Ranking seven arrangements of He₅H⁹⁺ at R = 1.25 bohr

Two electrons move in the continuum around fixed charges Z = 2, 2, 2, 2, 2 and 1. In atomic units Ĥ is the sum of h = −∇²/2 − ΣZ/r for each electron and the Coulomb energies among the electrons and among the centres. With R = 1.25, the shapes are:
(a) He(1), He(2), He(3), H, He(4) and He(5) lie on a line in that order, with spacing R (C∞v)
(b) He(1), He(2), He(3), He(4), H and He(5) lie on a line in that order, with spacing R (C∞v)
(c) He(1), He(2), He(3), He(4), He(5) and H lie on a line in that order, with spacing R (C∞v)
(d) He(1) and He(2) are the poles of a regular octahedron with every edge R, and He(3), He(4), He(5) and H go round its equator (C4v, with He(1) at (0, −0.88, −0.08))
(e) He(1), He(2), He(3), He(4) and He(5) go round a regular pentagon, at a distance R from H at its centre (D5h)
(f) H is the apex of a pentagonal pyramid with every edge R, and He(1), He(2), He(3), He(4) and He(5) go round its base (C5v)
(g) He(1) and He(2) are the poles of a trigonal bipyramid and He(3), He(4) and He(5) its equator, all at a distance R from H at its centre (D3h)
How are their lowest singlets and triplets ordered?

Bounds are rounded outwards (lower ones down, upper ones up). Widths come from the printed bounds.

Each shape's own Coulomb energy, and certified bounds on its lowest one-electron levels, are:

shape | centres' energy | lower bounds on the levels of h
(a) | 2·2/1.25 + 3·4/1.25 + 2·2/2.5 + 2·4/2.5 + 2/3.75 + 2·4/3.75 + 2·4/5 + 4/6.25 ≈ 22.507 | 1σ −6.848, 2σ −6.250, 3σ −5.973
(b) | 2·2/1.25 + 3·4/1.25 + 2/2.5 + 3·4/2.5 + 2/3.75 + 2·4/3.75 + 2/5 + 4/5 + 4/6.25 ≈ 22.907 | 1σ −7.189, 2σ −6.521, 3σ −5.811
(c) | 2/1.25 + 4·4/1.25 + 2/2.5 + 3·4/2.5 + 2/3.75 + 2·4/3.75 + 2/5 + 4/5 + 2/6.25 ≈ 24.187 | 1σ −7.367, 2σ −6.800, 3σ −6.174
(d) | 4·2/1.25 + 8·4/1.25 + 2/1.7678 + 2·4/1.7678 ≈ 37.657 | 1a₁ −10.317, 1e −8.343, 2a₁ −7.984
(e) | 5·2/1.25 + 5·4/1.4695 + 5·4/2.3776 ≈ 30.022 | 1a₁′ −8.424, 1e₁′ −7.366, 1e₂′ −6.250
(f) | 5·2/1.25 + 5·4/1.25 + 5·4/2.0225 ≈ 33.889 | 1a₁ −9.276, 1e₁ −8.007, 1e₂ −6.499
(g) | 5·2/1.25 + 6·4/1.7678 + 3·4/2.1651 + 4/2.5 ≈ 28.719 | 1a₁′ −8.265, 1a₂″ −7.032, 1e′ −6.856

The electrons' repulsion is positive, so filling those levels gives a lower bound, called bare. Bazley's bound restores part of the repulsion, by the Cauchy–Schwarz inequality 1/r₁₂ ≥ (Q r₁₂ Q)⁻¹ on a set Q of orbital pairs. Correlated Gaussians give the upper bound. If that lies below Bazley's bound ρ on the next level of the same symmetry (or a later one, if several are treated together), their residual, weighted by the inverse kinetic energy, gives a third lower bound (Temple and Lehmann). The lowest singlet has no node and so is totally symmetric, while for other spins the lower bounds are taken over every symmetry and Gaussians are tried in the likeliest. The leading configurations' weights are uncertified. Energies below include the centres' own, unrounded. Each enclosure's width is divided by the difference between the table's highest and lowest upper bounds, and braces group overlapping enclosures.

singlet | lowest found | bare | Bazley | best enclosure | width
(a) | ¹Σ⁺ 1σ 2σ 53% | 8.810 | 9.675 | [9.6967, 9.7056] | 0.10%
(b) | ¹Σ⁺ (1σ)² 90% | 8.528 | 9.403 | [9.44508, 9.44809] | 0.035%
(c) | ¹Σ⁺ (1σ)² 87% | 9.452 | 10.277 | [10.30577, 10.31106] | 0.061%
(d) | ¹A₁ (1a₁)² 98% | 17.022 | 18.078 | [18.128957, 18.129072] | 0.0013%
(e) | ¹A₁′ (1a₁′)² 97% | 13.174 | 14.017 | [14.051903, 14.052607] | 0.0081%
(f) | ¹A₁ (1a₁)² 97% | 15.336 | 16.251 | [16.286429, 16.286911] | 0.0056%
(g) | ¹A₁′ (1a₁′)² 97% | 12.189 | 13.064 | [13.101213, 13.101554] | 0.0039%

So (b) < (a) < (c) < (g) < (e) < (f) < (d), with (b) the lowest of these by at least 0.24861. Of 21 comparisons with the upper bounds, the bare bounds settle 19, Bazley's 21 and the best 21. Without the centres' energy the order is (d) < (f) < (e) < (g) < (c) < (b) < (a).

triplet | lowest found | bare | Bazley | best enclosure | width
(a) | ³Σ⁺ 1σ 2σ 96% | 9.408 | 9.737 | [9.74536, 9.75032] | 0.049%
(b) | ³Σ⁺ 1σ 2σ 98% | 9.196 | 9.725 | [9.73856, 9.74074] | 0.022%
(c) | ³Σ⁺ 1σ 2σ 97% | 10.019 | 10.515 | [10.52339, 10.52686] | 0.035%
(d) | ³E 1a₁ 1e over 99% | 18.996 | 19.753 | [19.7741719, 19.7742514] | 0.00079%
(e) | ³E₁′ 1a₁′ 1e₁′ 99% | 14.232 | 14.826 | [14.83604, 14.83745] | 0.014%
(f) | ³E₁ 1a₁ 1e₁ over 99% | 16.605 | 17.260 | [17.27209, 17.27321] | 0.011%
(g) | ³A₂″ 1a₁′ 1a₂″ 99% | 13.422 | 14.035 | [14.048260, 14.048454] | 0.0019%

So (b) < (a) < (c) < (g) < (e) < (f) < (d), with (b) the lowest of these by at least 0.00462. Of 21 comparisons with the upper bounds, the bare bounds settle 20, Bazley's 20 and the best 21. Without the centres' energy the order is (d) < (f) < (e) < (g) < (c) < (b) < (a).